Bounds on the electron separation of Ar¹⁶⁺ in its 1¹S state

Ar¹⁶⁺ has H = −½∇₁² − ½∇₂² − 18/r₁ − 18/r₂ + 1/r₁₂, in atomic units, in the continuum, with a fixed nucleus. ψ is its lowest ¹S state, 1¹S. Enclose ⟨r₁₂⟩ and ⟨r₁₂²⟩, using Hylleraas trial functions φ: exponentials times polynomials in r₁, r₂ and r₁₂, integrated in interval arithmetic. Bounds are rounded outwards. Widths are taken from the printed bounds; other table entries, intermediate steps and diagnostics use unrounded values.

Temple's L is rounded down. The table's values of τ are rounded up.

Dropping the repulsion lowers every level, so the second ¹S level of Ar¹⁶⁺ is above the bare 1s2s energy, β = −162(1 + 1/4) = −405/2 = −202.5. The 252-term function has the energy U = −312.907186054 and variance 0.000972, so Temple gives L = U − 0.000972/110.4 ≈ −312.90719486.

φ = exp(−ζ(r₁ + r₂)), with ζ = 283/16, has E = −ζ² ≈ −312.847656, so by Eckart its angle to the 1¹S state has tan θ ≤ τ = √((E − L)/(β − E)) = √(0.059539/110.35) ≈ 0.02323. Expanding ⟨ψ|A|φ⟩ about either state shows that their means differ by at most τ(Δ + Δ_ψ), with Δ and Δ_ψ the standard deviations of A in φ and ψ. For A ≥ 0, Cauchy–Schwarz also gives Weinhold's ⟨A⟩ ≥ (a − τΔ)²/(a(1 + τ²)). The gap limits Δ_ψ: Aψ holds the excitation energy ½⟨|∇A|²⟩, so Δ_ψ² ≤ ⟨|∇A|²⟩/(2(β − U)).

For A = r₁₂, φ has the mean a = 35/(16ζ) ≈ 0.1237 and mean square 6/ζ² ≈ 0.01918, so Δ = 0.06232. Here |∇A|² = 2, so Δ_ψ² ≤ 1/110.4, and ⟨A⟩ ≤ 0.1237 + 0.02323×(0.06232 + 0.09517) ≈ 0.1274. From below, ⟨A⟩ ≥ (0.1237 − 0.02323×0.06232)²/(0.1237×1.0005) ≈ 0.1207.

For A = r₁₂², φ has the mean a = 6/ζ² ≈ 0.01918 and mean square 75/ζ⁴ ≈ 0.0007663, so Δ = 0.01996. Here |∇A|² = 8A, so Δ_ψ² ≤ 0.03623X for the unknown X = ⟨A⟩. Then X ≤ 0.01964 + 0.004421√X, and X ≤ 0.02028. From below, ⟨A⟩ ≥ (0.01918 − 0.02323×0.01996)²/(0.01918×1.0005) ≈ 0.01825.

Each row takes the same L, and all terms up to a total degree, with the exponents (18, 18) from degree 1 and (21.5, 21.5) from degree 6. The coefficients minimize E, but at degree 1 they are then rounded to two digits:
degree | terms | seconds | E − L | τ | ⟨r₁₂⟩ in φ | in ψ | ⟨r₁₂²⟩ in φ | in ψ
0 | 1 | 0.63 (mostly shared set-up) | 0.0595 | 0.0233 | 0.1237 | [0.1207, 0.1274] | 0.01918 | [0.0182, 0.0203]
1 | 3 | 0.079 | 0.0114 | 0.0102 | 0.1246 | [0.1233, 0.1263] | 0.01945 | [0.01904, 0.01993]
2 | 7 | 0.080 | 0.000883 | 0.00283 | 0.1248 | [0.12443, 0.12524] | 0.01950 | [0.01938, 0.01964]
3 | 13 | 0.16 | 0.000200 | 0.00135 | 0.1248 | [0.12461, 0.12500] | 0.01950 | [0.01944, 0.01957]
4 | 22 | 0.23 | 5.99×10⁻⁵ | 0.000737 | 0.12478 | [0.12468, 0.12490] | 0.019503 | [0.019473, 0.019538]
6 | 50 | 1.2 | 1.03×10⁻⁵ | 0.000306 | 0.12478 | [0.124742, 0.124829] | 0.019503 | [0.019490, 0.019518]
8 | 95 | 2.5 | 9.06×10⁻⁶ | 0.000287 | 0.12478 | [0.124744, 0.124826] | 0.019503 | [0.019491, 0.019517]
12 | 252 | 16 | 8.80×10⁻⁶ | 0.000283 | 0.12478 | [0.124745, 0.124826] | 0.019503 | [0.019491, 0.019517]

The last intervals are 0.065% and 0.13% of their middles wide. From degree 6 on, most of E − L is Temple's own gap U − L, so that only a better L would help much. The largest function's spreads are 0.0627 and 0.0202, against the bounds on Δ_ψ of 0.0952 and 0.0266. What follows uses the last row. So r₁₂ has a standard deviation in [0.06252, 0.06290]. Jensen's inequality then gives ⟨1/r₁₂⟩ ≥ 1/0.124826 ≈ 8.01, against the largest function's 10.94.